Stability against breakup of t p K⁻ μ⁻

Four point charges move in continuous three-dimensional space, with H = Σ pᵢ²/2mᵢ + Σᵢ<ⱼ qᵢqⱼ/rᵢⱼ and ħ = 1. Particles 1 to 4 are t, p, K⁻, μ⁻, with charges +1, +1, −1, −1 and masses 26.58, 8.88, 4.672, 1 in muon masses, so that energies are in muonic hartree. Only Coulomb forces act, and nothing decays. E is the bottom of the spectrum, at zero total momentum. Labels such as 13 name groups of particles. Is there a bound state, and by how much?

All bounds are rounded outwards (lower ones down, upper ones up), with T and the required −V rounded up. Percentages come from the printed numbers and, except the first trial function's, are rounded down.

By the HVZ theorem the continuum starts at the lowest breakup into two fragments. A trial energy proves binding only against lower bounds on those. A fragment with no attraction counts as 0, and a pair with attraction −g/r and ν = 1/mᵢ + 1/mⱼ has −g²/(2ν). Triples are bounded below by a verified local energy (Barta) or by their pairs. Upper bounds come from Gaussians or from their own breakups. Rounded outwards:
13 (t K⁻): g = 1, ν = 1/26.58 + 1/4.672, energy [−1.98679, −1.98678]
14 (t μ⁻): g = 1, ν = 1/26.58 + 1, energy [−0.48188, −0.48187]
23 (p K⁻): g = 1, ν = 1/8.88 + 1/4.672, energy [−1.53068, −1.53067]
24 (p μ⁻): g = 1, ν = 1/8.88 + 1, energy [−0.44940, −0.44939]
123 (t p K⁻): [−1.99536, −1.98799], at least 0.060% below its pair 13
124 (t p μ⁻): [−0.52130, −0.51986], at least 7.8% below its pair 14
134 (t K⁻ μ⁻): [−1.98998, −1.98678], not shown to be below its pair 13
234 (p K⁻ μ⁻): [−1.53344, −1.53067], not shown to be below its pair 23

The breakups are:
fragments | their charges | energy
13 + 24 | 0, 0 | [−2.43619, −2.43617]
14 + 23 | 0, 0 | [−2.01256, −2.01254]
123 + 4 | +1, −1 | [−1.99536, −1.98799]
134 + 2 | −1, +1 | [−1.98998, −1.98678]
234 + 1 | −1, +1 | [−1.53344, −1.53067]
124 + 3 | +1, −1 | [−0.52130, −0.51986]
12 + 34 | +2, −2 | 0
The lowest is 13 + 24.

A first trial function is exp(−Σ aᵢⱼrᵢⱼ²), with a₁₃ = 4.5, a₁₄ = 0.0026, a₂₃ = 0.018, a₂₄ = 0.23 and the rest zero. Its kinetic energy is (3/2)Σaν ≈ (3/2)(4.5 × 0.2517 + 0.0026 × 1.038 + 0.018 × 0.3267 + 0.23 × 1.113) ≈ 2.096. Each ⟨1/r⟩ is √(8/(πΩ)), where Ω is the pair's resistance in a network of conductances aᵢⱼ: Ω₁₂ = 48.78, Ω₁₃ = 0.2221, Ω₁₄ = 52.00, Ω₂₃ = 48.62, Ω₂₄ = 4.305, Ω₃₄ = 51.83. The potential energy is 0.2285 − 3.386 − 0.2213 − 0.2289 − 0.7691 + 0.2217 ≈ −4.155. The total, about −2.059, is 15% short of −2.43619.

Sums of such Gaussians, with every aᵢⱼ locally optimized as a random search adds terms, under a growing cap on their widths, give in ball arithmetic the upper bounds U. Margins are relative, and rounded down.
Gaussians | U | margin below −2.43619 | seconds
1 | −2.065 | −15.3% | 0.1
3 | −2.359 | −3.17% | 0.5
8 | −2.428 | −0.337% | 1.5
20 | −2.43560 | −0.0243% | 3.2
60 | −2.44345 | 0.298% | 6.8
200 | −2.44504 | 0.363% | 22

U first passes −2.43619 with 60 Gaussians. The system is bound, by at least 0.00885. A separate splitting of H into triples gives E ≥ −2.6943, so the binding energy is at most 0.259.

In the last trial state (⟨1/r⟩ is rounded so as to raise the energy, and ⟨r⟩ is uncertified):
pairs | qᵢqⱼ | ⟨1/r⟩ | ⟨r⟩ | ⟨r⟩ of the pair alone
12 | +1 | 0.78828 | 1.97 | –
13 | −1 | 3.7824 | 0.408 | 0.377
14 | −1 | 0.59045 | 2.53 | 1.56
23 | −1 | 0.97567 | 1.94 | 0.490
24 | −1 | 0.89435 | 1.67 | 1.67
34 | +1 | 0.56455 | 2.56 | –
Its potential energy is thus V ≤ −4.8900, and its kinetic energy is found to be T ≤ 7.4707/m₁ + 0.99474/m₂ + 7.6383/m₃ + 0.41707/m₄. For other masses the same state, best dilated, gives E ≤ −V²/(4T). That proves binding if it's below each breakup whose fragments don't have opposite charges, since a 1/r tail binds any that do. For example:
change | T | E ≤ | those breakups ≥ | verdict
m₁ × 0.8 | 2.5154 | −2.3765 | −2.3646 (13 + 24) | bound
m₁ × 1.25 | 2.3889 | −2.5024 | −2.4975 (13 + 24) | bound
m₂ × 0.8 | 2.4731 | −2.4172 | −2.4251 (13 + 24) | undecided
m₂ × 1.25 | 2.4227 | −2.4675 | −2.4455 (13 + 24) | bound
m₃ × 0.8 | 2.8538 | −2.0947 | −2.0879 (13 + 24) | bound
m₃ × 1.25 | 2.1181 | −2.8223 | −2.8434 (13 + 24) | undecided
m₄ × 0.8 | 2.5494 | −2.3448 | −2.3538 (13 + 24) | undecided
m₄ × 1.25 | 2.3617 | −2.5312 | −2.5347 (13 + 24) | undecided
At the original masses it's enough that −V ≥ 4.8813 > √(4 × 2.4451 × 2.43619). The repulsions add up to at most 1.353 and can only raise thresholds, so they could all be 0.64% stronger.

Suppose that only one level of the trial state's symmetry lay below ρ = −2.43619, which isn't proved. With the state's variance of 0.214 and ρ − U ≥ 0.00885, Temple's inequality would give E ≥ −2.445047 − 0.214/0.00885 ≥ −26.7, no better than −2.6943. A further calculation, which weights the residual by the inverse kinetic energy (Lehmann and Goerisch), would give −2.4811. Without the hypothesis, this shows only that some level lies between that value and ρ.